The spectral gap from a supersymmetric partner

(a) On the line let W = −2e^(−2x) + (1/2)e^(−x) + 3 and H₋ = −d²/dx² + W² − W′. Bound the gap Δ above its ground state.
(b) As in (a), with W = −2e^(−2x) + (1/2)e^(−x) + 6.

Bounds are rounded outwards (lower ones down, upper ones up). Percentages come from the rounded numbers as printed.

(a) With Q = d/dx + W, H₋ = Q†Q annihilates the normalizable exp(−∫W). QQ† has the same spectrum without that zero, so Δ is the lowest level of H = QQ† = −d²/dx² + V, with V = W² + W′. Put y = e^(−x) > 0, so that y′ = −y and V = 4y⁴ − 2y³ − 31y²/4 + 5y/2 + 9.

The Bakry–Émery bound Δ ≥ inf 2W′ says nothing, as 2W′ = 8y² − y gets down to about −0.031.

For real w(x), integrating ‖ψ′ + wψ‖² by parts gives H = A†A + U, with A = d/dx + w and U = V + w′ − w². As A†A ≥ 0, Δ ≥ inf U, and a number lies under U if the difference can be written with no negative term.

With w = by² + a, U = (4 − b²)y⁴ − 2y³ − (2ab + 2b + 31/4)y² + 5y/2 + 9 − a², and inf U is largest near a = 0.854 and b = −1.49. For w = 5/6 − 3y²/2,
  w′ = 3y² and w² = 9y⁴/4 − 5y²/2 + 25/36
  U = 7y⁴/4 − 2y³ − 9y²/4 + 5y/2 + 299/36
  U − 7057/864 = 7y⁴/4 − 2y³ − 9y²/4 + 5y/2 + 119/864 = (y − 7/6)²(7y²/4 + 25y/12 + 59/1008) + (43/252)(y − 7/12)² ≥ 0
so Δ ≥ 7057/864 > 8.167.

With w = ky² + by + a, U = (4 − k²)y⁴ − (2bk + 2)y³ − (2ak + b² + 2k + 31/4)y² + (−2ab − b + 5/2)y + 9 − a², and inf U is largest near a = 0.628, b = 0.732 and k = −2.00. For w = −2y² + 3y/4 + 5/8,
  w′ = 4y² − 3y/4 and w² = 4y⁴ − 3y³ − 31y²/16 + 15y/16 + 25/64
  U = y³ − 29y²/16 + 13y/16 + 551/64
  U − 43/5 = y³ − 29y²/16 + 13y/16 + 3/320 = y(y − 11/12)² + (1/48)(y − 2/3)² + 1/8640 ≥ 0
so Δ ≥ 43/5 = 8.6.

No orthogonality is needed for an upper bound on the partner. Take ψ = φ = y² e^(−3y), so that ψ′/φ = 3y − 2. Averaging over the normalized φ², ⟨yⁿ⁺¹⟩/⟨yⁿ⟩ = (n + 4)/6, so ⟨y⟩ = 2/3, ⟨y²⟩ = 5/9, ⟨y³⟩ = 5/9 and ⟨y⁴⟩ = 35/54. Then
  kinetic = ⟨9y² − 12y + 4⟩ = 5 − 8 + 4 = 1
  potential = ⟨4y⁴ − 2y³ − 31y²/4 + 5y/2 + 9⟩ = 70/27 − 10/9 − 155/36 + 5/3 + 9 = 847/108
and Δ ≤ 1 + 847/108 = 955/108 < 8.843.

So 8.600 ≤ Δ ≤ 8.843, a gap of 2.8% of Δ itself. Numerically (uncertified) Δ ≈ 8.6949. On the same scale the lower bounds 8.167 and 8.600 miss it by 6.1% and 1.1%, and the upper by 1.7%.

(b) Put y = e^(−x) > 0, so that y′ = −y and V = 4y⁴ − 2y³ − 79y²/4 + 11y/2 + 36.

The Bakry–Émery bound Δ ≥ inf 2W′ says nothing, as 2W′ = 8y² − y gets down to about −0.031.

With w = ay², U = (4 − a²)y⁴ − 2y³ − (2a + 79/4)y² + 11y/2 + 36, and inf U is largest near a = −0.344. For w = −y²/2,
  w′ = y² and w² = y⁴/4
  U = 15y⁴/4 − 2y³ − 75y²/4 + 11y/2 + 36
  U − 757/64 = 15y⁴/4 − 2y³ − 75y²/4 + 11y/2 + 1547/64 = y(y − 5/3)²(15y/4 + 21/2) + (35/6)(y − 71/35)² + 1123/6720 ≥ 0
so Δ ≥ 757/64 > 11.828.

With w = by² + a, U = (4 − b²)y⁴ − 2y³ − (2ab + 2b + 79/4)y² + 11y/2 + 36 − a², and inf U is largest near a = 3.91 and b = −1.69. For w = 39/10 − 17y²/10,
  w′ = 17y²/5 and w² = 289y⁴/100 − 663y²/50 + 1521/100
  U = 111y⁴/100 − 2y³ − 309y²/100 + 11y/2 + 2079/100
  U − 247/12 = y(y − 7/4)²(111y/100 + 377/200) + (173/1600)(y − 4/3)² + 149y/9600 + 13/900 ≥ 0
so Δ ≥ 247/12 > 20.583.

With w = ky² + by + a, U = (4 − k²)y⁴ − (2bk + 2)y³ − (2ak + b² + 2k + 79/4)y² + (−2ab − b + 11/2)y + 36 − a², and inf U is largest near a = 3.82, b = 0.562 and k = −2.00. For w = −2y² + 9y/16 + 61/16,
  w′ = 4y² − 9y/16 and w² = 4y⁴ − 9y³/4 − 3823y²/256 + 549y/128 + 3721/256
  U = y³/4 − 209y²/256 + 83y/128 + 5495/256
  U − 643/30 = y³/4 − 209y²/256 + 83y/128 + 121/3840 = (y − 5/3)²(y/4 + 7/3072) + (15/1024)(y − 59/45)² ≥ 0
so Δ ≥ 643/30 > 21.433.

Take ψ = φ = y⁹ e^(−6y), so that ψ′/φ = 6y − 9. Averaging over the normalized φ², ⟨yⁿ⁺¹⟩/⟨yⁿ⟩ = (n + 18)/12, so ⟨y⟩ = 3/2, ⟨y²⟩ = 19/8, ⟨y³⟩ = 95/24 and ⟨y⁴⟩ = 665/96. Then
  kinetic = ⟨36y² − 108y + 81⟩ = 171/2 − 162 + 81 = 9/2
  potential = ⟨4y⁴ − 2y³ − 79y²/4 + 11y/2 + 36⟩ = 665/24 − 95/12 − 1501/32 + 33/4 + 36 = 1645/96
and Δ ≤ 9/2 + 1645/96 = 2077/96 < 21.636.

So 21.433 ≤ Δ ≤ 21.636, a gap of 0.94% of Δ itself. Numerically (uncertified) Δ ≈ 21.4888. On the same scale the lower bounds 11.828, 20.583 and 21.433 miss it by 45%, 4.2% and 0.26%, and the upper by 0.69%.